Model of an ion on its first red and second blue sidebands with a Kerr term: lowest level of a sector

A doublet (σz = ±1, σ₊ = σ₋† = |↑⟩⟨↓|) couples to an untruncated oscillator a. In units of a's quantum,
H = a†a + σz + 0.2a†²a² + 0.2(aσ₊ + a†σ₋) + 0.3(a†²σ₊ + a²σ₋).
Enclose the lowest energy E among the states that H connects to |0,↓⟩ (no quanta).

Bounds are rounded outwards (lower ones down, upper ones up). Gaps, misses and percentage errors come from the printed numbers.

aσ₊ annihilates |0,↓⟩, and a†²σ₊ and a†σ₋ alternately generate |0,↓⟩, |2,↑⟩, |3,↓⟩, |5,↑⟩, |6,↓⟩, …. In this chain d(n) = ⟨n|H|n⟩ and β(n) = ⟨n−1|H|n⟩², counting sites from 0.
|3j,↓⟩: d(2j) = 3j − 1 + 0.2(3j)(3j−1) = 1.8j² + 2.4j − 1, β(2j) = 0.04(3j).
|3j+2,↑⟩: d(2j+1) = (3j+2) + 1 + 0.2(3j+2)(3j+1) = 1.8j² + 4.8j + 3.4, β(2j+1) = 0.09(3j+2)(3j+1).
Thus d = −1, 3.4, 3.2, 10, 11, 20.2, 22.4, 34, … and β = 0, 0.18, 0.12, 1.8, 0.24, 5.04, 0.36, 9.9, ….

For any weight q > 0, a link can lower the energy by at most qψ(n)² + (β/q)ψ(n−1)², by a completed square. So H ≥ diag R, with R(n) = d(n) − q(n) − β(n+1)/q(n+1) and q(0) = 0. The weights q(2j) = 3j and q(2j+1) = 2(3j+2) give
R(2j) = 1.8j² + 2.4j − 1 − 3j − 0.045(3j+1) = 1.8j² − 0.735j − 1.045,
R(2j+1) = 1.8j² + 4.8j + 3.4 − 2(3j+2) − 0.04 = 1.8j² − 1.2j − 0.64.
So R = −1.045, −0.64, 0.02, −0.04, 4.685, … and E ≥ R(0) = −1.045.

Now keep sites 0 to 3 exact. For the tail, q(2j) = 1.25(3j) and q(2j+1) = 2(3j+2) give
R(2j) = 1.8j² + 2.4j − 1 − 1.25(3j) − 0.045(3j+1) = 1.8j² − 1.485j − 1.045,
R(2j+1) = 1.8j² + 4.8j + 3.4 − 2(3j+2) − 0.032 = 1.8j² − 1.2j − 0.632.
Beyond site 3, R(n) ≥ R(4) = 3.185 ≥ x = −1.041, so there the pivots of H − x, eliminated inwards by p(n) = d(n) − x − β(n+1)/p(n+1), are at least q(n). From q(4) = 7.5, rounding down:
p(3): 11.041 − 0.24/7.5 → 11.009
p(2): 4.241 − 1.8/11.009 → 4.0774
p(1): 4.441 − 0.12/4.0774 → 4.4115
p(0): 0.041 − 0.18/4.4115 → 0.0001
All are positive, so E ≥ −1.041. The state ψ = (100, −10, 1) has Σψ² = 10101 and Σdψ² = −10000 + 340 + 3.2 = −9656.8, and the links subtract 2(1000√0.18 + 10√0.12) ≥ 855.4, so ⟨H⟩ ≤ (−9656.8 − 855.4)/10101 ≤ −1.0407.

The coupling lowers the level by S = d(0) − E ≈ 0.0408. Each row is a separate certificate, whose pivots keep more digits than the worked ones.
last site kept | lower (pivots) | upper (chain cut there) | gap/S | time
1 | −1.04083 | −1.04053 | 0.0074 | 3 ms
2 | −1.040805 | −1.040793 | 2.9e-4 | 3 ms
3 | −1.040803629 | −1.040803597 | 7.8e-7 | 3 ms

The bound −1.045 misses by 10% of S, of which 90.1% is ⟨R⟩ − R(0) and 9.9% the dropped squares. Uncertified, ⟨a†a⟩ ≈ 0.0185 and ⟨σz⟩ ≈ −0.982.

Second-order perturbation theory about site 0 gives −1 − 0.18/4.4 ≈ −1.0409091, which is too low by 0.26% of S. Fourth order adds (0.18/4.4²)(0.18/4.4 − 0.12/4.2) ≈ 0.0001147, and the sum, −1.0407944, is too high by 0.023% of S.

With the couplings scaled by λ, new round weights, and the miss and S taken from each row's upper bound:
λ | bound from the least R | E | its miss/S
0.25 | −1.00375 | [−1.00256, −1.00255] | 47%
0.5 | −1.01125 | [−1.01023, −1.01022] | 10%
1.5 | −1.1350 | [−1.0916, −1.0915] | 48%
2 | −1.1800 | [−1.1625, −1.1624] | 11%
3 | −1.4050 | [−1.3666, −1.3665] | 11%